An electron in a layer with a Coulomb-like wall potential and an electric field: local-energy bounds

In effective atomic units, H = −½ d²/dz² − 0.5/z + 0.02z − 0.25/(6 − z) acts in the 1D continuum region 0 < z < 6, with ψ = 0 on both walls. The electric force is 0.02, towards the left wall. Bound E, the second level, from both sides.

Bounds are rounded outwards (lower ones down, upper ones up). Gaps come from the printed numbers.

Put z = 6x and write ψ = f(x). On 0 < x < 1,
  Hf = [−(25x − 25x²)f″ − (150 − 75x − 216x² + 216x³)f]/(1800x − 1800x²).
The boundary conditions are f(0) = 0 and f(1) = 0. Any such f with one simple node and a bounded local energy e = Hf/f is the second eigenfunction of H − e, with eigenvalue 0, so E lies between the extremes of e. The node is put at x = 3/7. For e to stay finite, f needs f″(0) = −6f′(0), f″(1) = 3f′(1) and f″(3/7) = 0.

The simplest choice is f = 1269x − 3807x² − 246x³ + 7754x⁴ − 6783x⁵ + 1813x⁶ = x(1 − x)(3 − 7x)(423 + 141x − 599x² + 259x³). Then e = (56975 − 12844x + 3677x² − 43128x³ + 18648x⁴)/(253800 + 84600x − 359400x² + 155400x³), which is least at x = 1 and greatest at x = 0, so 243/1400 ≤ E ≤ 0.2245.

Degree 7 allows:
  f = x(1 − x)(3 − 7x)(90 + 30x − 133x² + 68x³ − 7x⁴) = 270x − 810x² − 69x³ + 1744x⁴ − 1632x⁵ + 546x⁶ − 49x⁷,
  f′ = 270 − 1620x − 207x² + 6976x³ − 8160x⁴ + 3276x⁵ − 343x⁶,
  f″ = −1620 − 414x + 20928x² − 32640x³ + 16380x⁴ − 2058x⁵,
  (1800x − 1800x²)·Hf = 111600x² − 525630x³ + 839145x⁴ − 689844x⁵ + 648258x⁶ − 732366x⁷ + 466773x⁸ − 128520x⁹ + 10584x¹⁰,
  e = (12400 − 4670x + 2735x² − 9401x³ + 4896x⁴ − 504x⁵)/(54000 + 18000x − 79800x² + 40800x³ − 4200x⁴).
Expand both polynomials in x^j(1 − x)^(5 − j):
j | numerator | denominator | ratio
0 | 12400 | 54000 | 0.2296
1 | 57330 | 288000 | 0.1991
2 | 108055 | 532200 | 0.2030
3 | 94784 | 449400 | 0.2109
4 | 37619 | 180000 | 0.2090
5 | 5456 | 28800 | 0.1894
The denominators are positive, so f has no other zero and e is a weighted mean of the ratios. Rows 5 and 0, rounded outwards, prove 0.1894 ≤ E ≤ 0.2297.

Degree 10 does better:
  f = x(1 − x)(3 − 7x)(207 + 69x − 260x² − 8x³ + 182x⁴ − 47x⁵ − 59x⁶ + 28x⁷) = 621x − 1863x² − 21x³ + 3059x⁴ − 1194x⁵ − 2017x⁶ + 1567x⁷ + 345x⁸ − 693x⁹ + 196x¹⁰,
  f′ = 621 − 3726x − 63x² + 12236x³ − 5970x⁴ − 12102x⁵ + 10969x⁶ + 2760x⁷ − 6237x⁸ + 1960x⁹,
  f″ = −3726 − 126x + 36708x² − 23880x³ − 60510x⁴ + 65814x⁵ + 19320x⁶ − 49896x⁷ + 17640x⁸,
  (1800x − 1800x²)·Hf = 236025x² − 923289x³ + 517731x⁴ + 1722147x⁵ − 2279820x⁶ − 142623x⁷ + 1618407x⁸ − 784431x⁹ + 95673x¹⁰ − 209508x¹¹ + 192024x¹² − 42336x¹³,
  e = (26225 + 11054x − 43182x² + 2780x³ + 29224x⁴ − 5721x⁵ − 4084x⁶ − 4248x⁷ + 2016x⁸)/(124200 + 41400x − 156000x² − 4800x³ + 109200x⁴ − 28200x⁵ − 35400x⁶ + 16800x⁷).
Expand both polynomials in x^j(1 − x)^(8 − j):
j | numerator | denominator | ratio
0 | 26225 | 124200 | 0.2112
1 | 220854 | 1035000 | 0.2134
2 | 768496 | 3611400 | 0.2128
3 | 1444422 | 6883800 | 0.2098
4 | 1618034 | 7888200 | 0.2051
5 | 1130825 | 5644800 | 0.2003
6 | 500601 | 2494200 | 0.2007
7 | 129303 | 621600 | 0.2080
8 | 14064 | 67200 | 0.2093
Rows 5 and 1 prove 0.2003 ≤ E ≤ 0.2134. Subdivision sharpens that to 0.2036 ≤ E ≤ 0.2123, with e least near x = 0.70.

The next level is Δ ≈ 0.638 higher. Polynomials that share a numerical solution's node, near x = 0.4305, are fitted to flatten e about its energy. Checked exactly, they give:
degree | lower | upper | gap/Δ | seconds
8 | 0.2060 | 0.2082 | 0.0034 | 0.01
10 | 0.207043 | 0.207101 | 9.1e-5 | 0.02
12 | 0.20706975 | 0.20707026 | 8.0e-7 | 0.04

At E ≈ 0.20707 the eigenfunction's series begins x − 3x² + 0.0152x³ + 4.94x⁴ − 2.49x⁵, and f/621 begins x − 3x² − 0.0338x³ + 4.93x⁴ − 1.92x⁵. The printed f of degree 10 has ⟨z⟩ ≈ 3.219, against 3.208 for the eigenfunction (both uncertified). Its bounds are 0.014 Δ apart, while its mean energy is only 2.5e-5 Δ below E (from unrounded values). With the node held at 3/7, the fit of degree 12 gives only 0.2040 ≤ E ≤ 0.2129, a gap of 0.014 Δ.

Local-energy bounds on the first levels:
level | lower | upper
1 | −0.13900 | −0.13899
2 | 0.20707 | 0.20708
3 | 0.84472 | 0.84473